Is there a gap in a qutrit chain with the moves 01 ↔ 02, 10 ↔ 11 and 20 ↔ 22?

Each site of an infinite chain has the states |0⟩, |1⟩, |2⟩, and H = Σhᵢ, where hᵢ acts on 2 consecutive sites as P₁ + 3P₂ + 2P₃ + (1/2)P₄, with orthogonal projectors on
P₁: |01⟩ − 2|02⟩
P₂: |10⟩ − |11⟩
P₃: 2|20⟩ − 3|22⟩
P₄: |12⟩
Bound Δ, the infimum of the positive spectrum over all finite defects and domain walls between zero-energy states.

All bounds are rounded outwards (lower ones down, upper ones up). The percentage width comes from the printed bounds, as does the percentage after “at least”, which is rounded down.

Up to period 3, the repeating pattern on which no term acts is 0.

Upper bounds. H maps a finite defect in such patterns only to other shapes and positions of it, and any positive level among these is at least Δ. A search of hundreds of defects for low levels gave this example:
- …000 1111111 000… reaches more than 1000 shapes. Keeping 3, 10, 40, 200, 1000 of them, always adding the narrowest neighbour (widths up to 7, 7, 7, 7, 7), and minimizing ⟨H²⟩/⟨H⟩, which ignores zero modes, gives Δ ≤ 8.02, 0.720, 0.402, 0.280, 0.231.

On 3 sites, h₁+h₂ splits the strings on which it acts into connected classes:
001 002: [[1,−2], [−2,4]]/5, eigenvalues 0, 1
010 011 012 020 021 022: [[221,−195,0,−52,0,0], [−195,221,0,0,−52,0], [0,0,91,0,0,−52], [−52,0,0,184,0,−120], [0,−52,0,0,104,0], [0,0,−52,−120,0,284]]/130, eigenvalues 0.0147, 0.504, 0.823, 1.04, …
100 101 102 110 111 112: [[15,0,0,−15,0,0], [0,17,−4,0,−15,0], [0,−4,23,0,0,−15], [−15,0,0,30,−15,0], [0,−15,0,−15,30,0], [0,0,−15,0,0,20]]/10, characteristic polynomial 160x⁶ − 2160x⁵ + 10520x⁴ − 22320x³ + 19548x² − 5778x + 81, eigenvalues 0.0147, 0.576, 1.03, 3.02, …
120 122: [[29,−24], [−24,49]]/26, eigenvalues 1/2, 5/2
121 (and 1 more with this spectrum): 1/2
200 201 202 220 221 222: [[40,0,0,−60,0,0], [0,53,−26,0,−60,0], [0,−26,92,0,0,−60], [−60,0,0,130,0,−60], [0,−60,0,0,90,0], [0,0,−60,−60,0,180]]/65, eigenvalues 0, 0.0964, 0.952, 2, 2.22, …
210 211: [[3,−3], [−3,3]]/2, eigenvalues 0, 3

Lower bounds. Let εₘ be the least nonzero level of m consecutive terms with open ends. Terms more than 1 apart commute, so their products are ≥ 0, and ‖h‖ ≤ 3. Squaring the block and adding its translates, as Knabe did, then gives Δ ≥ (mεₘ − 3)/(m − 1), which no length below makes positive. More flexibly, a semidefinite program makes Σᵢⱼhᵢhⱼ/(m − |i − j|) − γΣhᵢ/m + Y⊗1 − 1⊗Y ≥ 0 on the block, where Y acts on the excited states of m − 1 terms, within each class of strings that they connect. Over all translates Y cancels and only distant products are missing, so H² ≥ γH and Δ ≥ γ.
m | largest matrix | εₘ ≥ | in the class of | unknowns in Y | γ | seconds
2 | 6 | 0.0147 | 010 | 4 | fails (≈ −1.6) | 0.02
3 | 18 | 0.00752 | 2000 | 64 | fails (≈ −0.11) | 0.04
4 | 54 | 0.0147 | 00010 | 585 | 0.0413 | 0.3
5 | 162 | 0.0147 | 000010 | 5040 | 0.0880 | 24

What mattered at m = 4. Each version of that inequality is limited by a worst block state (uncertified), whose products at distance 0, 1, … add up to about the best γ, in units of its energy. With Y = 0 it has 28, 47, 17, 8% of its energy on successive terms, whereas Y forces equal shares.
version | % of its energy in the leading parts of h | products by distance | γ
Y = 0 | P₃: 73, P₁: 19, P₄: 5, P₂: 3 | 1.768, −2.313, 0.088, 0.002 | none
no products beyond distance 1 | P₂: 83, P₁: 10, P₄: 4, P₃: 3 | 2.671, −3.204 | none
full | P₂: 47, P₁: 24, P₄: 23, P₃: 6 | 1.8874, −2.0726, 0.2074, 0.0192 | 0.0413

So 0.0880 ≤ Δ ≤ 0.231, a width of 62% of the upper bound. The level ε₅ ≤ 0.0148, with ≈0, ≈0, ≈0, 58, 42% of its energy on successive terms, lies at least 83% below Δ: the ends put it inside the bulk gap.